Four strictly correlated electrons in a Gaussian dot

In the continuous plane, four electrons have a density ρ ∝ exp(−r²). Pairs at distance d repel with w = 1/d − 1/√(d² + 16). V is the least mean repulsion of any plan, a joint distribution of the 4 positions with density ρ.

Bounds on V are rounded outwards (lower ones down, upper ones up), and percentages come from the printed numbers.

A first bound uses only ∫r²ρ = 4·1 = 4. As Σ_{i<j} d² = 4Σ|r_i|² − |Σr_i|², the mean d² of the 6 pairs is at most (2/3)·4 ≈ 2.67, and since w is falling and convex in d², V is at least 6 times w at that d²: V ≥ 2.28.

Upper bounds. The mean number N(r) within r is 1, 2, … at r = 0.536, 0.833, 1.18. Cut ρ into 1600 thin annuli of equal weight, deal them into 400 equally likely configurations, optimize each one's angles and rotate it at random. Placing electrons at N(r) = t, 1 + t, 2 + t, … for 0 < t < 1 gives V ≤ 3.05401, the zigzag t, 2 − t, 2 + t, 4 − t gives 2.97526, and annealing the deal gives 2.96236 (4 s).

Lower bounds. Suppose w ≥ g = u(r) + u(r′) + Σ_{l≤L} K_l(r, r′) cos lθ at all radii and mutual angles θ, where each kernel K_l is positive semidefinite. Summed over all pairs and self-pairs, its term is a sum of squared multipole moments, which average at least those of ρ (zero for l > 0). So V ≥ 3∫ρu + ½∬ρρK₀ − ½Σ∫ρK_l(r, r). A semidefinite program finds g in 18 radial splines, and interval arithmetic checks it everywhere, lowering it slightly where needed. Gaps to the best plan are relative to its repulsion:
L | unknowns | V ≥ | gap | time | g at r = r′ = 0.83
0 | 171 | 2.35517 | 20% | 5 s | 0.371
1 | 342 | 2.92742 | 1.2% | 7 s | 0.589 + 0.265 cos θ
2 | 513 | 2.96146 | 0.030% | 8 s | 0.660 + 0.346 cos θ + 0.057 cos 2θ
3 | 684 | 2.96157 | 0.027% | 10 s | 0.661 + 0.347 cos θ + 0.057 cos 2θ
Terms of g under 0.0005 in size are left out.

So 2.96157 ≤ V ≤ 2.96236. What follows is uncertified.

The bound's derivative approximates the Kantorovich potential v = δV/δρ; a trap −v would balance the repulsion. The last three columns are averages over the best plan, for an electron at r and for the count within r:
r | N(r) | ρ | v − v(1.7) | outward force | distance to nearest neighbour | count's variance
0.23 | 0.21 | 1.2 | 1.80 | 0.89 | 1.0 | 0.16
0.4 | 0.59 | 1.1 | 1.62 | 1.3 | 1.0 | 0.24
0.54 | 1.01 | 0.95 | 1.43 | 1.4 | 1.0 | 0.06
0.66 | 1.41 | 0.82 | 1.25 | 1.5 | 1.0 | 0.24
0.77 | 1.79 | 0.70 | 1.09 | 1.5 | 1.0 | 0.19
0.89 | 2.19 | 0.58 | 0.910 | 1.5 | 1.1 | 0.27
1 | 2.53 | 0.47 | 0.753 | 1.4 | 1.1 | 0.27
1.2 | 3.05 | 0.30 | 0.492 | 1.2 | 1.1 | 0.05
1.4 | 3.44 | 0.18 | 0.269 | 1.0 | 1.3 | 0.25
1.7 | 3.78 | 0.071 | 0 | 0.78 | 1.6 | 0.17

How closely the rounded series for g follow w at r = r′ = 0.83:
θ | w | L = 1 | L = 2 | L = 3
15° | 4.366 | 0.845 | 1.044 | 1.046
30° | 2.079 | 0.818 | 0.988 | 0.990
45° | 1.327 | 0.776 | 0.905 | 0.906
60° | 0.960 | 0.722 | 0.805 | 0.806
75° | 0.747 | 0.658 | 0.700 | 0.701
90° | 0.612 | 0.589 | 0.603 | 0.604
105° | 0.522 | 0.520 | 0.521 | 0.522
120° | 0.460 | 0.457 | 0.459 | 0.459
150° | 0.392 | 0.360 | 0.389 | 0.389
180° | 0.372 | 0.324 | 0.371 | 0.371

Each program's dual is a relaxed pair distribution. In any plan 4 + 2⟨Σ_{i<j} cos lθ⟩ is a mean square, but these distributions need to keep it nonnegative only for l ≤ L:
l | L = 1 | L = 2 | L = 3 | plan
1 | 0.2 | 0.3 | 0.3 | 0.3
2 | −5 | 0.3 | 0.3 | 0.2
3 | 12 | 2.8 | 3 | 2.9
4 | 7 | 9 | 9 | 8
5 | −3 | 0.8 | 1.0 | 2.7
6 | 7 | 6 | 5 | 3

Some of the plan's configurations, as radii and angles from the outermost, with their repulsion before rounding:
1.2 at 0°, 1.2 at 140°, 0.84 at 250°, 0.16 at 68°: repulsion 3.01
1.3 at 0°, 1.1 at 157°, 0.74 at 260°, 0.28 at 66°: repulsion 3.01
1.5 at 0°, 0.98 at 165°, 0.68 at 267°, 0.37 at 67°: repulsion 3.01
1.8 at 0°, 0.86 at 169°, 0.64 at 274°, 0.44 at 62°: repulsion 2.89
1.4 at 0°, 1.1 at 180°, 0.51 at 276°, 0.51 at 84°: repulsion 3.06